A particle in a decomino with one partition

· · · · A
B C D E F
G H I J ·

A to J are unit squares. A wall of zero thickness stands between D and I. Bound the lowest eigenvalue λ of the continuum −∇² in the lettered region, with ψ = 0 on its walls. How much does λ rise when one square is removed?

Bounds, including those on each rise, are rounded outwards (lower ones down, upper ones up). Gaps and rises come from the printed bounds.

Enlarging the region lowers λ, so the enclosing 5×3 box gives λ ≥ π²(1/25 + 1/9) ≥ 1.491. Rounding it into a disc of the same area 10 also lowers it (Faber–Krahn), so λ ≥ 2.4048²π/10 ≥ 1.816. Along a wall-to-wall chord of length ℓ, the kinetic energy is at least π²/ℓ² per unit probability. Summed over the axis-parallel chords through a point, 1/ℓ² is 1/25 + 1/4 = 29/100 in B, C, E and F; 1/16 + 1/4 = 5/16 in G, H and J; 1/25 + 1 = 26/25 in D; 1/16 + 1 = 17/16 in I; 1/4 + 1 = 5/4 in A. So λ ≥ 29π²/100 ≥ 2.862.

The inscribed 2×2 rectangle BCGH gives λ ≤ π²/2 ≤ 4.935. A better trial state mixes the normalized ground states of three rectangles, each extended by zero: u₁ on BCGH (2×2, level 4.935), u₂ on BCDEF (5×1, level 10.27) and u₃ on GHIJ (4×1, level 10.49). Where they overlap, (∫uᵢuⱼ, ∫∇uᵢ·∇uⱼ) is (0.273, 0.784) for u₁u₂; (0.360, 1.12) for u₁u₃. These are rounded to the safe side, and ψ = 10u₁ + u₂ + u₃ has ∫ψ² ≥ 114.66 and ∫|∇ψ|² ≤ 552.34, so λ ≤ 4.818.

Hersch's method gives each shared edge its own number p, and adds p∫ψ² over that edge to the energy on one side and −p∫ψ² on the other, which changes nothing in total. Each square then separates into intervals with these Robin coefficients at their ends (∞ at walls), and λ is at least the lowest square's level. The table gives each interval's two coefficients and its ground state, with rounded constants and coordinates measured within the square, and adds up the exact levels, each rounded down.

square | x ends: ground state | y ends: ground state | level ≥
A | (∞, ∞): sin(πx) | (−2.4, ∞): sinh(2.36(1−y)) | 9.86 − 5.56 = 4.30
B | (∞, −0.3): sin(1.35x) | (0, ∞): cos(πy/2) | 1.82 + 2.46 = 4.28
C | (0.3, 2.3): sin(1.29(1−x) + 0.51) | (0, ∞): cos(πy/2) | 1.66 + 2.46 = 4.12
D | (−2.3, 0): cosh(2.34(1−x)) | (∞, ∞): sin(πy) | −5.49 + 9.86 = 4.37
E | (0, 1.4): cos(0.967x) | (0.4, ∞): sin(1.79(1−y)) | 0.93 + 3.20 = 4.13
F | (−1.4, ∞): sinh(1.14(1−x)) | (∞, 2.4): sin(2.36y) | −1.31 + 5.58 = 4.27
G | (∞, −0.3): sin(1.35x) | (∞, 0): sin(πy/2) | 1.82 + 2.46 = 4.28
H | (0.3, 2.3): sin(1.29(1−x) + 0.51) | (∞, 0): sin(πy/2) | 1.66 + 2.46 = 4.12
I | (−2.3, −0.1): cosh(2.35(1−x) − 0.043) | (∞, ∞): sin(πy) | −5.51 + 9.86 = 4.35
J | (0.1, ∞): sin(1.63(1−x)) | (∞, −0.4): sin(1.26y) | 2.66 + 1.59 = 4.25

Hence λ ≥ 4.12, set by C and H. Subdividing tightens this. Each row below uses the optimal p on its grid for the lower bound, and Rayleigh–Ritz with piecewise biquadratic functions for the upper one. Graded parts grow as 1:3:5:… from both ends.

parts per side | numbers p | functions | lower | upper | gap/upper | time
1 | 11 | 22 | 4.19 | 4.56 | 8.1% | 7 ms
2 equal | 62 | 124 | 4.24 | 4.48 | 5.4% | 20 ms
4 equal | 284 | 568 | 4.31 | 4.45 | 3.1% | 30 ms
8 equal | 1208 | 2416 | 4.360 | 4.428 | 1.5% | 0.1 s
8 graded | 1208 | 2416 | 4.390 | 4.418 | 0.63% | 0.1 s
16 graded | 4976 | 9952 | 4.4060 | 4.4149 | 0.20% | 0.5 s

The certificate's 4.12 closes 81% of the gap between the chords' 2.862 and the upper bound 4.4149.

Removing a square can only raise λ. The same method encloses the new level, here for five of the squares, favouring the well-occupied ones, beside the (uncertified) probability that each held before. Rises are measured from [4.4060, 4.4149].

removed | probability | lower | upper | rise
B | 19% | 6.954 | 7.019 | 57% to 60%
C | 30% | 7.136 | 7.200 | 61% to 64%
D | 1.2% | 4.694 | 4.699 | 6.3% to 6.7%
I | 1.2% | 4.694 | 4.699 | 6.3% to 6.7%
J | <0.1% | 4.405 | 4.420 | at most 0.32%